Proving Temple's hypothesis for ¹A₁, ³B₂ and ³A₁ in two electrons on three charges 1/2 (isosceles triangle with apex angle 90°, R = 5 bohr)

Two electrons move in the continuum around fixed point charges: X(1) and X(3) are each a distance R from X(2), at an angle of 90°, where R = 5. In atomic units Ĥ = h₁ + h₂ + 1/r₁₂, with h = −∇²/2 − (1/2)/r_X(1) − (1/2)/r_X(2) − (1/2)/r_X(3). Energies omit the Coulomb energy among the centres, 2·(1/4)/5 + (1/4)/7.071 ≈ 0.135. The point group is C2v, with X(1) at (0, 3.54, −1.18), X(2) at (0, 0, 2.36) and X(3) at (0, −3.54, −1.18). In each of the sectors ¹A₁ (totally symmetric), ³B₂ (transforming like y) and ³A₁, the levels are E₀ ≤ E₁ ≤ …, with each multiplet counted once. How much repulsion must a bound on E₁ keep for Temple's inequality to bound E₀?

Bounds are rounded outwards (lower ones and ρ down, upper ones up). Gaps and widths come from the printed numbers, and the gaps are rounded up.

For a normalized ψ of K symmetrized correlated Gaussians, λ = ⟨Ĥ⟩ is an upper bound and r = (Ĥ − λ)ψ is the residual. If λ < ρ ≤ E₁, then (Ĥ − E₀)(Ĥ − ρ) ≥ 0, which gives Temple's E₀ ≥ λ − ‖r‖²/(ρ − λ). Even with half its kinetic energy, h is certified to stay above −0.48. So with T the electrons' kinetic energy and any s > 0, Ĥ + c ≥ (T + s)/2 for c = 0.96 + s/2. Dividing the product by Ĥ + c discounts the residual's short wavelengths, and gives the weighted bound E₀ ≥ λ − μ(ρ + c)/(ρ − λ) for a certified μ ≥ 2⟨r|(T + s)⁻¹|r⟩. Both norms are rounded up far enough to cover the rounding of λ.

The states of h below −0.054 are counted by the eigenvalues above 1 of its Birman–Schwinger kernel. Expanding that in 1518 Sturmians, with a bound on the rest, shows that eigenvalue number 30 is at most 0.973, so there are only 29: 12×a₁ + 7×b₂ + 7×b₁ + 3×a₂. Gaussian orbitals |i⟩ approximate those, and 5×a₁ + 3×b₂ + a₂ + b₁ more allow for correlation. Bounds on their residuals prove h ≥ Σ eᵢ|i⟩⟨i| − 0.054(1 − P), where P projects on all 39. These are the main ones used below, with their radius about the centre of charge, their mean inverse distance from each kind of centre (which shows where they sit) and their e:

orbital | √⟨r²⟩ | ⟨1/r_X(1)⟩ | ⟨1/r_X(2)⟩ | e
1a₁ | 3.57 | 0.27 | 0.41 | −0.3499
1b₂ | 4.69 | 0.36 | 0.20 | −0.2729
2a₁ | 4.64 | 0.26 | 0.38 | −0.2434
3a₁ | 7.2 | 0.18 | 0.19 | −0.1525
4a₁ | 7.9 | 0.17 | 0.14 | −0.1368
2b₂ | 7.4 | 0.17 | 0.18 | −0.1321
3b₂ | 10 | 0.14 | 0.12 | −0.1129
5a₁ | 8.6 | 0.14 | 0.16 | −0.1126
6a₁ | 10 | 0.12 | 0.14 | −0.1057
7a₁ | 14 | 0.10 | 0.11 | −0.0822
8a₁ | 13 | 0.10 | 0.10 | −0.0760
4b₂ | 12 | 0.11 | 0.10 | −0.0758
9a₁ | 14 | 0.10 | 0.09 | −0.0742
5b₂ | 14 | 0.09 | 0.10 | −0.0721
10a₁ | 14 | 0.08 | 0.09 | −0.0681
11a₁ | 16 | 0.08 | 0.09 | −0.0656
12a₁ | 18 | 0.07 | 0.08 | −0.0617

Without repulsion a configuration has its bare energy, the sum of its e. A state with an electron outside P is only known to lie above −0.3499 − 0.054 = −0.4039, a ceiling on every bound from these orbitals. Bazley's projection restores part of the repulsion: by Cauchy–Schwarz, 1/r₁₂ is at least the operator that is (Q r₁₂ Q)⁻¹ on a set Q of configurations and 0 elsewhere, so that replacement lowers every level. A bound is set either by an eigenvalue of the matrix inside Q or by something left outside. Q starts from the lowest two configurations. Each later step adds the lowest one outside if that holds the bound down, and otherwise the one that gains most at that step. The first few give a certificate: with their bare energies D on a diagonal and a rounded matrix M ≥ Q r₁₂ Q, completing squares in D + M⁻¹ − x leaves as many negative ones as there are eigenvalues below x. That is done with the exact M⁻¹ and shown rounded, without terms under 0.0005, and rounding M and x can leave it a little below the table's row for the same configurations. The conclusions use each table's last row, and not these short certificates. Each table also shows how far below λ the two bounds on E₀ fall with that ρ, rounded up.

¹A₁ has 17·18/2 (a₁⊗a₁) + 10·11/2 (b₂⊗b₂) + 8·9/2 (b₁⊗b₁) + 4·5/2 (a₂⊗a₂) = 254 configurations. With K = 256 (35 s), λ = −0.48538379, ‖r‖² = 0.000466, s = 0.2, c = 1.06 and μ = 4.34×10⁻⁷.

added to Q | its bare energy | ρ set by | ρ | ρ − λ | Temple gap | weighted gap
nothing |  | 1a₁ 2a₁ | −0.594 | −0.10861621 | no bound | no bound
(1a₁)² | −0.3499 − 0.3499 = −0.6998 | (1b₂)² | −0.546 | −0.06061621 | no bound | no bound
1a₁ 2a₁ | −0.3499 − 0.2434 = −0.5933 | 1a₁ 3a₁ | −0.503 | −0.01761621 | no bound | no bound
(1b₂)² | −0.2729 − 0.2729 = −0.5458 | Q's matrix | −0.489 | −0.00361621 | no bound | no bound
1a₁ 3a₁ | −0.3499 − 0.1525 = −0.5024 | (2a₁)² | −0.487 | −0.00161621 | no bound | no bound
(2a₁)² | −0.2434 − 0.2434 = −0.4868 | 1a₁ 4a₁ | −0.487 | −0.00161621 | no bound | no bound
1a₁ 4a₁ | −0.3499 − 0.1368 = −0.4867 | 1a₁ 5a₁ | −0.463 | 0.02238379 | 0.0209 | 0.00001158
1a₁ 5a₁ | −0.3499 − 0.1126 = −0.4625 | 1a₁ 6a₁ | −0.456 | 0.02938379 | 0.0159 | 0.00000893
1a₁ 6a₁ | −0.3499 − 0.1057 = −0.4556 | 1a₁ 7a₁ | −0.433 | 0.05238379 | 0.00890 | 0.00000520
all 254 |  | ceiling | −0.404 | 0.08138379 | 0.00573 | 0.00000350

In this order it takes six configurations to lift ρ above λ. For the first five, with x = −0.396:

rows of M | rows of M⁻¹, to four decimals | diagonal of D + M⁻¹ − x
4.56  −0.66  0.97  −0.93  0.75 | 0.2421  0.0288  −0.0348  0.0255  −0.0363 | −0.0617
−0.66  4.61  −1.16  0.13  0.46 | 0.0288  0.2326  0.0400  0.0047  −0.0164 | 0.0353
0.97  −1.16  5.85  −0.98  −0.75 | −0.0348  0.0400  0.1915  0.0215  0.0257 | 0.0417
−0.93  0.13  −0.98  7.15  −0.13 | 0.0255  0.0047  0.0215  0.1461  0.0023 | 0.0397
0.75  0.46  −0.75  −0.13  5.99 | −0.0363  −0.0164  0.0257  0.0023  0.1760 | 0.0852

The quadratic form is about 0.0852(v₅ − 0.426v₁ − 0.192v₂ + 0.302v₃ + 0.027v₄)² − 0.0772(v₁ − 0.283v₂ + 0.309v₃ − 0.343v₄)² + 0.0487(v₄ + 0.260v₂ + 0.258v₃)² + 0.0381(v₃ + 0.918v₂)² + 0.0029v₂². Outside Q nothing is below 1a₁ 4a₁ at −0.4867, so E₁ ≥ −0.4867. That is still below λ.

³B₂ has 17·10 (a₁⊗b₂) + 8·4 (b₁⊗a₂) = 202 configurations. With K = 256 (35 s), λ = −0.46452471, ‖r‖² = 0.000395, s = 0.2, c = 1.06 and μ = 3.35×10⁻⁷.

added to Q | its bare energy | ρ set by | ρ | ρ − λ | Temple gap | weighted gap
nothing |  | 1b₂ 2a₁ | −0.517 | −0.05247529 | no bound | no bound
1a₁ 1b₂ | −0.3499 − 0.2729 = −0.6228 | 1a₁ 2b₂ | −0.482 | −0.01747529 | no bound | no bound
1b₂ 2a₁ | −0.2729 − 0.2434 = −0.5163 | Q's matrix | −0.470 | −0.00547529 | no bound | no bound
1a₁ 2b₂ | −0.3499 − 0.1321 = −0.4820 | 1a₁ 3b₂ | −0.463 | 0.00152471 | 0.260 | 0.00013117
1a₁ 3b₂ | −0.3499 − 0.1129 = −0.4628 | 1a₁ 4b₂ | −0.426 | 0.03852471 | 0.0103 | 0.00000552
1a₁ 4b₂ | −0.3499 − 0.0758 = −0.4257 | 1b₂ 3a₁ | −0.426 | 0.03852471 | 0.0103 | 0.00000552
1b₂ 3a₁ | −0.2729 − 0.1525 = −0.4254 | 1a₁ 5b₂ | −0.422 | 0.04252471 | 0.00929 | 0.00000503
all 202 |  | ceiling | −0.404 | 0.06052471 | 0.00653 | 0.00000364

In this order it takes three configurations to lift ρ above λ. For the first four, with x = −0.369:

rows of M | rows of M⁻¹, to four decimals | diagonal of D + M⁻¹ − x
6.49  −0.67  −0.07  −0.85 | 0.1573  0.0152  0.0011  0.0127 | −0.0965
−0.67  6.87  −0.09  0.11 | 0.0152  0.1471  0.0019  −0.0004 | −0.0002
−0.07  −0.09  7.57  0.30 | 0.0011  0.0019  0.1323  −0.0038 | 0.0193
−0.85  0.11  0.30  10.34 | 0.0127  −0.0004  −0.0038  0.0979 | 0.0041

The quadratic form is about −0.0965(v₁ − 0.157v₂ − 0.012v₃ − 0.132v₄)² + 0.0193(v₃ + 0.108v₂ − 0.187v₄)² + 0.0051(v₄ + 0.397v₂)² + 0.0011v₂². Outside Q nothing is below 1a₁ 4b₂ at −0.4257, so E₁ ≥ −0.4257.

³A₁ has 17·16/2 (a₁⊗a₁) + 10·9/2 (b₂⊗b₂) + 8·7/2 (b₁⊗b₁) + 4·3/2 (a₂⊗a₂) = 215 configurations. With K = 256 (32 s), λ = −0.4251648, ‖r‖² = 0.000685, s = 0.2, c = 1.06 and μ = 1.13×10⁻⁶.

added to Q | its bare energy | ρ set by | ρ | ρ − λ | Temple gap | weighted gap
nothing |  | 1a₁ 3a₁ | −0.503 | −0.0778352 | no bound | no bound
1a₁ 2a₁ | −0.3499 − 0.2434 = −0.5933 | 1a₁ 4a₁ | −0.487 | −0.0618352 | no bound | no bound
1a₁ 3a₁ | −0.3499 − 0.1525 = −0.5024 | 1a₁ 5a₁ | −0.463 | −0.0378352 | no bound | no bound
1a₁ 4a₁ | −0.3499 − 0.1368 = −0.4867 | 1a₁ 6a₁ | −0.456 | −0.0308352 | no bound | no bound
1a₁ 5a₁ | −0.3499 − 0.1126 = −0.4625 | 1a₁ 7a₁ | −0.433 | −0.0078352 | no bound | no bound
1a₁ 6a₁ | −0.3499 − 0.1057 = −0.4556 | Q's matrix | −0.431 | −0.0058352 | no bound | no bound
1a₁ 7a₁ | −0.3499 − 0.0822 = −0.4321 | 1a₁ 8a₁ | −0.426 | −0.0008352 | no bound | no bound
1a₁ 8a₁ | −0.3499 − 0.0760 = −0.4259 | 1a₁ 9a₁ | −0.425 | 0.0001648 | 4.16 | 0.0043541
1a₁ 9a₁ | −0.3499 − 0.0742 = −0.4241 | 1a₁ 10a₁ | −0.418 | 0.0071648 | 0.0957 | 0.0001013
1a₁ 10a₁ | −0.3499 − 0.0681 = −0.4180 | 1a₁ 11a₁ | −0.416 | 0.0091648 | 0.0748 | 0.0000795
1a₁ 11a₁ | −0.3499 − 0.0656 = −0.4155 | 1a₁ 12a₁ | −0.412 | 0.0131648 | 0.0521 | 0.0000557
all 215 |  | ceiling | −0.404 | 0.0211648 | 0.0324 | 0.0000351

In this order it takes seven configurations to lift ρ above λ. For the first five, with x = −0.376:

rows of M | rows of M⁻¹, to four decimals | diagonal of D + M⁻¹ − x
6.10  −0.07  −0.35  −0.46  −0.79 | 0.1665  0.0016  0.0060  0.0078  0.0121 | −0.0508
−0.07  7.46  −0.49  0.28  0.02 | 0.0016  0.1348  0.0082  −0.0044  −0.0004 | 0.0084
−0.35  −0.49  8.33  0.25  0.61 | 0.0060  0.0082  0.1214  −0.0030  −0.0067 | 0.0107
−0.46  0.28  0.25  8.77  0.52 | 0.0078  −0.0044  −0.0030  0.1150  −0.0051 | 0.0285
−0.79  0.02  0.61  0.52  10.21 | 0.0121  −0.0004  −0.0067  −0.0051  0.0995 | 0.0199

The quadratic form is about −0.0508(v₁ − 0.032v₂ − 0.117v₃ − 0.153v₄ − 0.238v₅)² + 0.0297(v₄ − 0.141v₂ − 0.071v₃ − 0.108v₅)² + 0.0225(v₅ − 0.021v₂ − 0.243v₃)² + 0.0099(v₃ + 0.803v₂)² + 0.0014v₂². Outside Q nothing is below 1a₁ 7a₁ at −0.4321, so E₁ ≥ −0.4321, against the table's −0.431. The table does better, because that one level is the only one below its bound, inside Q or out. That is still below λ.

Below, E₀ is enclosed by λ and the smallest gap. Separate Ritz calculations bound E₁ from above. The width of E₀'s enclosure is given relative to the ionization energy (the ion's ground energy, from a separate trial function, less this level's upper bound: −0.350 + 0.485 = 0.135 for ¹A₁, −0.350 + 0.464 = 0.114 for ³B₂, −0.350 + 0.425 = 0.075 for ³A₁).

sector | leading configurations of E₀ → E₁ (uncertified) | E₀ | width | E₁ | E₁ − E₀
¹A₁ | (1a₁)² (70%) → not identified | [−0.48538729, −0.48538379] | 0.0026% | [−0.404, −0.394] | [0.081, 0.092]
³B₂ | 1a₁ 1b₂ (91%) → not identified | [−0.46452835, −0.46452471] | 0.0032% | [−0.404, −0.372] | [0.060, 0.093]
³A₁ | 1a₁ 2a₁ (88%) → not identified | [−0.4251999, −0.4251648] | 0.047% | [−0.404, −0.381] | [0.021, 0.045]

The second Ritz value of ψ's Gaussians, −0.367 in ³B₂, is above E₁ and would be a false ρ. The lowest triplet is ³B₂, as the same methods give ³A₁ ≥ −0.4251999 and at least −0.4039 in every other sector.